Young-diagram inequalities for the SU(4) trimerized chain

For each n ∈ ℤ, the sites aₙ, bₙ and cₙ have four states (colours), P swaps two sites, and

H = Σₙ [4 [P(aₙ, bₙ) + P(bₙ, cₙ)] + 3 P(cₙ, aₙ₊₁)].

Bound the ground-state energy per cell, e, in exact rationals.

Bounds and percentage ranges are rounded outwards (lower ends down, upper ends up), but values after ≈ are rounded to the nearest. The gap and percentages come from the printed bounds.

Averaged over n, let x = ⟨P(aₙ, bₙ) + P(bₙ, cₙ)⟩/2 and y = ⟨P(cₙ, aₙ₊₁)⟩, so that e = 8x + 3y. A block here is two groups of sites, with one coupling inside each and one between them. The sum P(A) of all swaps in a group equals Σ(column − row) over the boxes of its Young diagram, which has at most four rows and is written by row lengths. The swaps across are P(A; B) = P(A ∪ B) − P(A) − P(B), and α⊗β → γ gives the diagrams of A, B and A ∪ B. A block's lowest level, averaged over its images under the lattice's symmetries, is a linear inequality on the means, and a linear program combines these.

Single bonds give x ≥ −1 and y ≥ −1, so e ≥ −8 − 3 = −11. Such blocks of three, four, five or six gain nothing in x and y alone.

Bring in the uncoupled p = ⟨P(bₙ, aₙ₊₁) + P(cₙ, bₙ₊₁)⟩/2, which must cancel in the end:
- 2P(b₁, a₂; c₁) − P(b₁, a₂) is least for [11]⊗[1] → [111], at 2(−3 + 1) − (−1) = −3, tied with [2]⊗[1] → [21], so 2x + 2y − p ≥ −3.
- P(c₁, a₂, c₂, a₃; b₂) is least for [211]⊗[1] → [2111], at −5 + 2 = −3, so x + p ≥ −3/2.
Then e = (7/2)x + (3/2)(2x + 2y − p) + (3/2)(x + p) ≥ −7/2 − 9/2 − 9/4 = −41/4 = −10.25. An optimal point is x = −1, y = −3/4, p = −1/2.

Bring in the uncoupled q = ⟨P(aₙ, cₙ)⟩ and r = ⟨P(aₙ, aₙ₊₁) + P(cₙ, cₙ₊₁)⟩/2, which must cancel in the end:
- P(a₁, b₁, b₂, c₂; c₁, a₂) is least for [211]⊗[2] → [2211], at −5 + 2 − 1 = −4, tied with [22]⊗[11] → [2211], [22]⊗[2] → [222] and [31]⊗[11] → [3111], so x + p + q + r ≥ −2.
- 2P(a₁, a₂; b₁) − P(a₁, a₂) is least for [11]⊗[1] → [111], at 2(−3 + 1) − (−1) = −3, tied with [2]⊗[1] → [21], so 2x + 2p − r ≥ −3.
- 2P(a₁, c₁; b₁) − P(a₁, c₁) is least for [11]⊗[1] → [111], at 2(−3 + 1) − (−1) = −3, tied with [2]⊗[1] → [21], so 4x − q ≥ −3.
- 2P(a₁, a₂; c₁) − P(a₁, a₂) is least for [11]⊗[1] → [111], at 2(−3 + 1) − (−1) = −3, tied with [2]⊗[1] → [21], so 2y + 2q − r ≥ −3.
Then e = (24/19)(2x + 2y − p) + (11/19)(x + p + q + r) + (13/38)(2x + 2p − r) + (20/19)(4x − q) + (9/38)(2y + 2q − r) ≥ −72/19 − 22/19 − 39/38 − 60/19 − 27/38 = −187/19 ≈ −9.8421. An optimal point is x = −17/19, y = −17/19, p = −11/19, q = −11/19, r = 1/19.

All two-group blocks of up to six among seven consecutive sites (ordered a₁, b₁, c₁, a₂, …), with 12 unknowns, give e ≥ −2399/245 ≈ −9.7918 from 7 inequalities, a separate certificate that is not printed. The uncoupled p, q and r were picked with hindsight, by trying subsets of the means in this program's certificate.

From above, take products of antisymmetrized blocks. A swap is −1 inside one, and between blocks its mean is the chance of equal colours. Periods of 1, 2, 3 and 4 cells were searched.
- Single sites, repeated every cell: give colour 1 to a₁, colour 2 to b₁ and colour 3 to c₁. Then x = 0 and y = 0, so e ≤ 0.
- Pairs, repeated every four cells: antisymmetrize a₁b₁ in colours {1, 2}, c₁a₂ in colours {3, 4}, b₂c₂ in colours {1, 2}, a₃b₃ in colours {3, 4}, c₃a₄ in colours {1, 2} and b₄c₄ in colours {3, 4}. Then x = (−4×1 + 4×0)/8 = −1/2 and y = (−2×1 + 2×0)/4 = −1/2, so e ≤ −11/2 = −5.5.
- Up to four sites, repeated every four cells: antisymmetrize a₁b₁c₁a₂ in a singlet, b₂c₂a₃b₃ in a singlet and c₃a₄b₄c₄ in a singlet. Then x = (−6×1 + 2×1/4)/8 = −11/16 and y = (−3×1 + 1/4)/4 = −11/16, so e ≤ −121/16 = −7.5625.

Numerically, weighted clusters of 8 sites certify e ≥ −9.535 (0.6 s for the best cluster tried), and a matrix-product state of bond dimension 32 certifies e ≤ −9.073 (4 s). The gap between the rational bounds −2399/245 (from all two-group blocks) and −121/16 is 2.23, about 19% of the best upper bound's depth below the infinite-temperature energy of 2.75. By the numerical bounds, the rational lower bound's own error is 11 to 33% of that gap.

The matrix-product state has x = −0.862, y = −0.725, p = −0.263, q = −0.491 and r = 0.164 (uncertified).